Weighted Anderson clusters for the spin-½ Heisenberg double comb

Each cell n ∈ ℤ has spins aₙ, bₙ and cₙ of length ½ (ħ = 1), and

H = Σₙ [bₙ·bₙ₊₁ + aₙ·bₙ + bₙ·cₙ].

Bound the ground-state energy per cell, e, by sharing each coupling among its copies in a finite cluster, equally and then optimally.

Gaps and percentage ranges come from the printed, rounded bounds, and the ranges are rounded outwards (lower ends down, upper ends up).

If the translates of K add up to H, then e is at least K's lowest level. All bounds are verified and rounded outwards. On the consecutive sites b₁, c₁, a₂, b₂ (written b₁…b₂), equal shares give

K = b₁·b₂ + a₂·b₂ + b₁·c₁.

For total spin 0, with b₁ + c₁ of length 0 or 1, the matrix is [[−3/2, √3/4], [√3/4, 0]]. The sectors of K begin at −(3 + 2√3)/4 ≈ −1.61603 for total spin 0 (2 multiplets), −0.957 for 1 (3) and 0.75 for 2 (1). So e ≥ −1.617.

On a₁…b₂, equal shares give

K = b₁·b₂ + (1/2) (a₁·b₁ + a₂·b₂) + b₁·c₁.

The sectors of K begin at −1.3453 for total spin ½ (5 multiplets), −1.002 for 3/2 (4) and 0.75 for 5/2 (1). So e ≥ −1.346.

The lowest multiplet has ⟨a₁·b₁⟩ = −0.24 and ⟨a₂·b₂⟩ = −0.62. To first order, moving part of a positive coupling to a copy with a higher mean raises the level. Optimizing and rounding gives

K = b₁·b₂ + a₁·b₁ + b₁·c₁.

For total spin 3/2, with a₁ + b₁, a₁ + b₁ + c₁ and a₁ + b₁ + c₁ + a₂ of lengths (0, ½, 1), (1, ½, 1), (1, 3/2, 1) or (1, 3/2, 2), the matrix is [[−3/4, √3/3, √6/24, √10/8], [√3/3, −1/12, −√2/24, −√30/24], [√6/24, −√2/24, 17/24, −√15/24], [√10/8, −√30/24, −√15/24, 1/8]]. The sectors of K begin at −1.25 for total spin ½, −1.25 for 3/2 and 0.75 for 5/2. So e ≥ −1.25. These shares leave a₂ out altogether.

Matrix-product states of bond dimension χ give e ≤ −1.105 (χ = 2), −1.123 (χ = 4), −1.132 (χ = 8) and −1.134 (χ = 16 to 48). For 13 of the 28 clusters tried, picked by their results, the table has the lower bound with equal shares, that level's total spin, and the bound with optimized shares. A gap is the distance to −1.134 as a fraction of |e| ≈ 1.134.

cluster | spins | states | equal shares | total spin | gap | optimized | gap | time
b₁…b₂ | 4 | 16 | −1.617 | 0 | 43% | −1.617 | 43% | 0.01 s
a₁…b₂ | 5 | 32 | −1.346 | ½ | 19% | −1.25 | 10% | 0.03 s
a₁…c₂ | 6 | 64 | −1.25 | 0 | 10% | −1.25 | 10% | 0.02 s
b₁…b₃ | 7 | 128 | −1.353 | ½ | 19% | −1.175 | 3.6% | 0.04 s
a₁…b₃ | 8 | 256 | −1.256 | 0 | 11% | −1.172 | 3.4% | 0.2 s
a₁…c₃ | 9 | 512 | −1.182 | ½ | 4.2% | −1.162 | 2.5% | 0.05 s
a₁…a₄ | 10 | 1024 | −1.182 | degenerate | 4.2% | −1.162 | 2.5% | 0.07 s
a₁…b₄ | 11 | 2048 | −1.214 | ½ | 7.1% | −1.154 | 1.8% | 0.4 s
b₁…c₄ | 11 | 2048 | −1.214 | ½ | 7.1% | −1.154 | 1.8% | 0.4 s
c₁…a₅ | 11 | 2048 | −1.182 | degenerate | 4.2% | −1.162 | 2.5% | 0.2 s
a₁…c₄ | 12 | 4096 | −1.171 | 0 | 3.3% | −1.153 | 1.7% | 0.6 s
c₁…c₅ | 13 | 8192 | −1.171 | ½ | 3.3% | −1.153 | 1.7% | 2 s
a₁…b₅ | 14 | 16384 | −1.200 | 0 | 5.8% | −1.147 | 1.1% | 7 s

So −1.147 ≤ e ≤ −1.134. The lower bound comes from the row a₁…b₅, whose shares are listed below. Optimized, a₁…c₃ already beats the −1.171 of twelve spins with equal shares. The cluster c₁…a₅, which cuts b₁·b₂, b₁·c₁ on the left and b₄·b₅, a₅·b₅ on the right, leaves an optimized gap of 0.028, which is 1.4 times the 0.020 of a₁…b₄, which cuts b₀·b₁ on the left and b₄·b₅, b₄·c₄ on the right. On a₁…b₄ optimizing gains 0.060. With the rest kept equal, reweighting bₙ·bₙ₊₁ alone recovers 0.5% of the unrounded gain; aₙ·bₙ alone, 66%; bₙ·cₙ alone, 1% (separate gains need not add up).

On a₁…b₅, the rounded shares below, listed from left to right, prove e ≥ −1.147. At the optimum, some state of the lowest level gives all copies of a term one mean. The means are uncertified.

term | copies' means at equal shares | new shares | common mean at the optimum | trial state
bₙ·bₙ₊₁ | −0.25, −0.22, −0.24, −0.25 | 0.16, 0.4, 0.35, 0.09 | −0.238 | −0.218
aₙ·bₙ | −0.42, −0.40, −0.40, −0.39, −0.67 | 0.03, 0.3, 0.46, 0.21, 0 | −0.454 | −0.458
bₙ·cₙ | −0.53, −0.49, −0.50, −0.49 | 0.03, 0.3, 0.46, 0.21 | −0.454 | −0.458

The classical energy is −0.75, so fluctuations deepen it by 51.2 to 53.0%. Linear spin-wave theory gives −1.0844, above [−1.147, −1.134].

With coupling J on bₙ·cₙ, the cluster a₁…b₂ has these rounded best shares. The upper bounds use χ ≤ 16.

J | equal-share bound | shares of aₙ·bₙ | e ≥ | e ≤
0.25 | −1.025 | 0.75, 0.25 | −1.021 | −0.882
0.5 | −1.099 | 0.75, 0.25 | −1.077 | −0.942
1.5 | −1.656 | 1, 0 | −1.492 | −1.392
2 | −1.995 | 1, 0 | −1.781 | −1.695